Temple and Schur bounds for Cu₄Ni as a 5-site fragment of the triangular lattice

Sites 1, 2, 3, 4 are Cu²⁺ (s = 1/2); site 5 is Ni²⁺ (s = 1). H = Σ J Sᵢ·Sⱼ over 6 bonds (model values, cm⁻¹):
J = 70 on 1–2, 3–4
J = 60 on 2–3, 2–4, 3–5, 4–5
Bound E(S), the lowest energy of total spin S, and find the ground state's spin.

Bounds are rounded outwards (lower ones down, upper ones up), and the squared elements w and the terms of Schur's sum are rounded up. Errors and differences come from the printed numbers.

With S(…) summing spins, H is H₀ = 70 S₃·S₄ + 60 S(2,5)·S(3,4) plus V = 70 S₁·S₂. If S(2,5), S(3,4) and S(2,3,4,5) have spins a, b and c, H₀ has Kambe's levels ε = −30 a(a+1) + 5 b(b+1) + 30 c(c+1) − 52.5. Also 70 S₁·S₂ ≥ −70×(1/2)×(1/2 + 1) = −52.5.

By Weyl, a sector's nth level is at least its nth ε − 52.5; ρ is this bound for n = 2. Its first Kambe state has ⟨H⟩ = η ≥ E, where each bond of V adds J × projection factors × the dot product of the groups it joins. V's squared elements w to other states follow from 6j symbols, and only nonzero ones are listed. Temple gives E ≥ η − Σw/(ρ − η) if η < ρ. The Schur complement gives E ≥ L if L < ρ and Σ w/(ε − 52.5 − L) ≤ η − L.

S = 0, 3 multiplets: (a, b, c) = (3/2, 1, 1/2) at ε = −132.5, (1/2, 0, 1/2) at −52.5, (1/2, 1, 1/2) at −42.5.
  η = −132.5 + 70×(5/9)×(−3/4) = −485/3, between −161.667 and −161.666, and ρ = −105.
  To (1/2, 1, 1/2) at −42.5: w = 70²×2/9 < 1089
  Temple: E ≥ −161.667 − 1089/56.666 ≥ −180.89.
  Schur: L = −175.24 works, as 1089/80.24 ≤ 13.572 ≤ 13.573.

S = 1, 6 multiplets: (a, b, c) = (3/2, 1, 1/2) at ε = −132.5, (1/2, 0, 1/2) at −52.5, (3/2, 0, 3/2) at −52.5, (1/2, 1, 1/2) at −42.5, …
  η = −132.5 + 70×(5/9)×(1/4) = −1105/9, between −122.778 and −122.777, and ρ = −105.
  To (1/2, 1, 1/2) at −42.5: w = 70²×2/81 < 121
  To (3/2, 1, 3/2) at −42.5: w = 70²×5/81 < 302.5
  To (1/2, 1, 3/2) at 47.5: w = 70²×1/81 < 60.5
  Temple: E ≥ −122.778 − 484/17.777 ≥ −150.01.
  Schur: L = −134.09 works, as 121/39.09 + 302.5/39.09 + 60.5/129.09 ≤ 3.096 + 7.739 + 0.469 = 11.304 ≤ 11.312.

Diagonalization certifies −170.575 ≤ E(0) ≤ −170.574. Errors from that upper end, relative to η − E ≈ −161.666 + 170.574 = 8.908, with Schur and Ritz keeping the lowest Kambe states exactly:
  Weyl: ≥ −185 (162%)
  Temple: ≥ −180.89 (116%)
  1 to 2 states: ≥ −175.24 (52%), ≤ −161.666 (100%)
Second-order perturbation theory, −161.666 − 1089/90 ≈ −173.77, is too low by 36% of η − E.

For other spins Weyl gives E(2) ≥ −105 from (3/2, 0, 3/2), E(3) ≥ 55 from (3/2, 1, 5/2). So S = 0 is lowest, by between −134.09 + 170.574 = 36.484 and −122.777 + 170.575 = 47.798 cm⁻¹.